Is there a gap in a qubit chain with the moves 0011 ↔ 1001 ↔ 1100 and 0100 ↔ 1000?

Each site of an infinite chain has the states |0⟩, |1⟩, and H = Σhᵢ, where hᵢ acts on 4 consecutive sites as P₁ + P₂, with orthogonal projectors on
P₁: |0011⟩ − 2|1001⟩ + |1100⟩
P₂: |0100⟩ − 2|1000⟩
Bound Δ, the infimum of the positive spectrum over all finite defects and domain walls between zero-energy states.

Lower bounds on the levels εₘ are rounded down.

The moves conserve the count N(1). Up to period 3, the repeating patterns on which no term acts are 0, 1, 01 and 011.

On 5 sites, h₁+h₂ splits the strings on which it acts into connected classes:
00011 01001 01100 10001 (and 1 more with this spectrum): [[5,−10,5,0], [−10,26,−10,−12], [5,−10,5,0], [0,−12,0,24]]/30, characteristic polynomial x²(15x² − 30x + 13), eigenvalues 0 (×2), (15 − √30)/15, (15 + √30)/15
00100 01000 10000: [[1,−2,0], [−2,5,−2], [0,−2,4]]/5, eigenvalues 0, 3/5, 7/5
00111 10011 11001 11100: [[1,−2,1,0], [−2,5,−4,1], [1,−4,5,−2], [0,1,−2,1]]/6, eigenvalues 0 (×2), 1/3, 5/3

On 7 sites, h₁+h₂+h₃+h₄ has these lowest classes:
the 19 strings connected to 0000011: eigenvalues 0 (×3), 0.0169, 0.212, 0.350, 0.373, …
the 19 strings connected to 0000111: eigenvalues 0 (×3), 0.00127, 0.118, 0.256, 0.335, …
the 12 strings connected to 0001110: eigenvalues 0 (×4), 0.212, 0.323, 0.686, 0.860, …
the 18 strings connected to 0001111: eigenvalues 0 (×6), 0.130, 0.170, 0.215, 0.491, …
0011110 1001110 1100110 1110010 1110100 1111000: [[5,−10,5,0,0,0], [−10,25,−20,5,0,0], [5,−20,30,−20,0,5], [0,5,−20,25,0,−10], [0,0,0,0,6,−12], [0,0,5,−10,−12,29]]/30, characteristic polynomial x²(540x⁴ − 2160x³ + 2673x² − 1106x + 85), eigenvalues 0 (×2), 0.0985, 0.656, 1.18, 2.07
0011111 1001111 1100111 1110011 1111001 1111100: [[1,−2,1,0,0,0], [−2,5,−4,1,0,0], [1,−4,6,−4,1,0], [0,1,−4,6,−4,1], [0,0,1,−4,5,−2], [0,0,0,1,−2,1]]/6, characteristic polynomial x²(12x² − 16x + 1)(36x² − 96x + 35), eigenvalues 0 (×2), (4 − √13)/6, (8 − √29)/6, (4 + √13)/6, (8 + √29)/6

Lower bounds. Let εₘ be the least nonzero level of m consecutive terms with open ends. Terms more than 3 apart commute, so their products are ≥ 0, and ‖h‖ ≤ 1. Squaring the block and adding its translates, as Knabe did, then gives Δ ≥ (mεₘ − 3²)/(m − 3), which no length below makes positive. A semidefinite program also looks for a γ for which H² − γH splits into positive m-term pieces and positive distant products, so Δ ≥ γ.
m | largest matrix | εₘ ≥ | in the class of | unknowns in the program | γ | seconds
4 | 19 | 0.00126 | 0000111 | 66 | fails (≈ −1.1) | 0.05
5 | 52 | 0.000217 | 00000011 | 416 | fails (≈ −0.71) | 0.2
6 | 118 | 0.000233 | 000000011 | – | not run | 0.05
7 | 235 | 0.000193 | 0000001111 | – | not run | 0.2

Upper bounds. H maps a finite defect in such patterns only to other shapes and positions of it, and any positive level among these is at least Δ (z is the Bloch phase per step, tried at ±1). A search of hundreds of defects for low levels gave these examples:
- …000 1 000… only hops, in steps of 1. On it 5H = 5 − 2z − 2z⁻¹. At z = 1 this is 1/5.
- …111 00 111… only hops, in steps of 1. On it 6H = 6 − 4z − 4z⁻¹ + z² + z⁻². Its rank is 0 at z = 1 but 1 at z = −1. So a band rises continuously from zero.

Hence Δ = 0, and no block of any length could give a positive bound.